A Delsarte–Yudin test of the axes through a Reed–Solomon code of length 4 and dimension 3 over GF(7) as a ground state of exp(−r²) on ℝP²³

N = 343 undirected axes in ℝ²⁴ act as classical particles. Two at an angle θ have the distance r = sin θ. The energy E sums exp(−r²) over all 58653 pairs, and E₀ is its minimum. The candidate is the axes through the values of all polynomials of degree below 3 over GF(7) at 4 fixed points, with each symbol replaced by a vertex of a regular simplex in ℝ⁶ centred at 0 and the whole vector normalized.

Bounds are rounded outwards (lower ones down, upper ones up). Unlike other decimals, differences from a bound (also as percentages) use its printed value, and shares of the slack are rounded so that they add up.

Words that differ in w places have the inner product 1 − (7/24)w. Any 3 symbols determine a word, so inclusion–exclusion counts its partners as 36 at w = 2, 120 at w = 3, 186 at w = 4. For axes these inner products are squared.

With t = cos²θ, a pair has f(t) = exp(t − 1). The zonal polynomials of ℝP²³ are P₁ = (24t − 1)/23, P₂ = (728t² − 156t + 3)/575, P₃ = (1792t³ − 840t² + 84t − 1)/1035, P₄ = (78336t⁴ − 60928t³ + 13440t² − 840t + 7)/30015, P₅ = (1323008t⁵ − 1488384t⁴ + 548352t³ − 76160t² + 3360t − 21)/310155, … Decimals are calculated from unrounded values, and then rounded.
t | partners n | f | P₁ | P₂ | P₃ | P₄ | P₅
1/64 | 120 | 0.3736727 | −5/184 | 379/294400 | 13/117760 | −0.00010233 | 4.8075×10⁻⁵
1/36 | 186 | 0.3782416 | −1/69 | −5/3726 | 211/301806 | −13/54027 | 7.8853×10⁻⁵
25/144 | 36 | 0.4376268 | 19/138 | −5549/1490400 | −0.0022781 | 0.00061976 | −2.3443×10⁻⁵
So E/N = ½ Σ n f = 65.47411. The candidate's structure factors S_k = 1 + Σ n P_k are S₁ = 0, S₂ = 765919/993600, S₃ = 1.0613, S₄ = 0.96528, S₅ = 1.0196, so it's a 1-design. Any configuration's S_k are sums of squares, and for h = Σ c_k P_k,
2E/N = 343c₀ − h(1) + Σ n (f − h) + Σ_(k≥1) c_k S_k.
A bound needs h ≤ f and c₁, c₂, … ≥ 0.

Interpolating f at its own 1/64, 1/64, 1/36, 1/36, 25/144, 25/144 gives Newton coefficients 0.3736727, 0.3736727, 0.1875955, 0.0626586, 0.01615287, 0.003296862, and h = 0.384148 + 0.3937177 P₁ + 0.1705241 P₂ + 0.04316104 P₃ + 0.007281243 P₄ + 0.0007728889 P₅. It proves E₀/N ≥ 65.3815, and misses the candidate by (c₂S₂ + c₃S₃ + c₄S₄ + c₅S₅)/2 ≈ 0.093.

In an ideal 2-design, the 342 partners would have Σt = 319/24, Σt² = 135/208. Radau quadrature puts them at 0 and the root of 8294t − 405, that is at 0, 0.0488, with weights 69.8, 272.2. Let h touch f nearby. The divided differences of f at 0, 1/15, 1/15 are
order 0: 0.3678794, 0.3932407, 0.3932407
order 1: 0.3804192, 0.3932407
order 2: 0.1923229
Newton's products expand as
t = 1/24 + (23/24) P₁
t(t − 1/15) = 19/9360 + (713/5040) P₁ + (575/728) P₂
So h = 0.3841206 + 0.391776 P₁ + 0.1519034 P₂. The slack f − h = t(t − 1/15)² f⁽³⁾(ξ)/6 is nonnegative, like every derivative of f. Hence E₀/N ≥ (343c₀ − h(1))/2 ≈ (343 × 0.3841206 − 0.9278)/2, and
65.4127 ≤ E₀/N ≤ 65.4742.

These bounds differ by 0.0615, which is 29% of the 0.215 saved over random positions. Of the slack, 0.2% comes from t = 1/64, 0.4% from t = 1/36, 3.9% from t = 25/144 and 95.5% from S₂.

Lower degrees give 65.400 (degree 1, contacts at 0.039).